The monomer–dimer gas on the triangular lattice with third neighbours

The infinite triangular lattice with third neighbours has a site at each integer (r₁,r₂). Bonds join sites that differ by (1,0), (0,1), (2,0), (1,−1), (0,2) or (2,−2). Dimers cover bonds, no two sharing a site, with activity z = 1. Bound the pressure p = lim (ln Z)/N per site.

Bounds are rounded outwards (lower ones down, upper ones up), and the gaps between them come from the printed numbers.

By Heilmann–Lieb the matching polynomial's roots are real, with squares x ≤ 4(12 − 1) = 44. So p is the mean of g(x) = ½ ln(1 + x), whose derivatives alternate in sign. By Godsil, ⟨xᵏ⟩ counts closed walks of length 2k on the tree of self-avoiding paths.

From any site, the paths of 1, 2, … steps number 12, 132, 1410, 14754, and the closed walks of 2, 4, … steps 12, 12² + 12×11 = 276, 12³ + 2×12×132 + 12×11² + 1410 = 7758, then 240708 and 7918932.
With seven rings of 3 bonds per cell, the mean first departs from that on the tree of all non-reversing paths at k = 3: 7800 − 6×7 = 7758.

For k = 0, 1, …, the moments mₖ = ⟨xᵏ⟩ begin 1, 12, 276, 7758, 240708, 7918932, 270763842, 9513182418. The means of (44 − x)xᵏ begin 32, 252, 4386, 100644, 2672220, 77669166.

A Gauss, Radau or Lobatto rule replaces the spectrum by a few weighted nodes with the same moments up to order K, fixing none, one or both ends of x's range as nodes. The others are the roots of a polynomial that is orthogonal under the weight which vanishes at those ends. The rule integrates a Hermite interpolant of g, whose remainder has one sign, so rules with a node at 0 give lower bounds and the others upper bounds.
K = 1: Lobatto gives (8/11) g(0) + (3/11) g(44), so p ≥ 0.519.
   Gauss gives g(12), so p ≤ 1.283.
K = 2: Radau gives (11/23) g(0) + (12/23) g(23), so p ≥ 0.829.
   Radau gives (256/289) g(63/8) + (33/289) g(44) ≈ 0.9670 + 0.2173, so p ≤ 1.185.
K = 3: Lobatto gives 0.3982 g(0) + 0.5444 g(731/42) + 0.05738 g(44) ≈ 0 + 0.793 + 0.109, so p ≥ 0.902.
   Gauss, from the roots of 22x² − 741x + 2820, gives 0.6941 g(4.374) + 0.3059 g(29.31) ≈ 0.584 + 0.522, so p ≤ 1.106.
K = 4: Radau, from the roots of 470x² − 20758x + 173579, gives 0.3123 g(0) + 0.49036 g(11.20) + 0.19738 g(32.96) ≈ 0 + 0.613 + 0.348, so p ≥ 0.961.
   Radau, from the roots of 6404x² − 176278x + 510441, gives 0.6139 g(3.289) + 0.3545 g(24.24) + 0.03156 g(44) ≈ 0.4469 + 0.5722 + 0.0601, so p ≤ 1.080.
K = 5: Lobatto, from the roots of 170147x² − 6443746x + 44198394, gives 0.2760 g(0) + 0.46176 g(8.9960) + 0.2441 g(28.88) + 0.01814 g(44) ≈ 0 + 0.5315 + 0.4146 + 0.0345, so p ≥ 0.980.
   Gauss, from the roots of 54203x³ − 2954906x² + 38912870x − 71907258, gives 0.50966 g(2.201) + 0.35309 g(17.13) + 0.13725 g(35.18) ≈ 0.2965 + 0.5116 + 0.2463, so p ≤ 1.055.

Gaps are relative to the last row's midpoint, p ≈ 1.02.
K | p ≥ | p ≤ | gap/p
6 | 0.999 | 1.046 | 4.6%
7 | 1.005 | 1.036 | 3.0%
These rules and 7 exact moments took 0.9 s. The Mayer series begins 6 − 69 + 1293 − 60177/2 ≈ −28859, with growing terms. At K = 6, knowing only x ≤ 88 gives p ≤ 1.051, and having no ceiling p ≤ 1.055, which multiply the gap by 1.1 and 1.2.

The covered share of the sites is ρ = ⟨zx/(1 + zx)⟩. Its derivatives in x alternate too, and the rules without the top node are Padé approximants. These are the first few.
ρ ≤ 12z/(1 + 12z) ≤ 0.9231
ρ ≥ 12z/(1 + 23z) = 0.5000
ρ ≤ (264z + 2820z²)/(22 + 741z + 2820z²) ≤ 0.8608
ρ ≥ (5640z + 119376z²)/(470 + 20758z + 173579z²) ≥ 0.6417
ρ ≤ (650436z + 20498844z² + 71907258z³)/(54203 + 2954906z + 38912870z² + 71907258z³) ≤ 0.8176
K = 7 gives 0.712 ≤ ρ ≤ 0.791. The Bethe approximation, which ignores rings, gives p ≈ 1.0234, and that is not excluded by the bounds. As z → ∞, the upper rule for ½⟨ln x⟩ puts the entropy of close-packed dimers at most 0.9035 per site, where the Brègman–Kahn–Lovász bound ln(12!)/24 is 0.8329.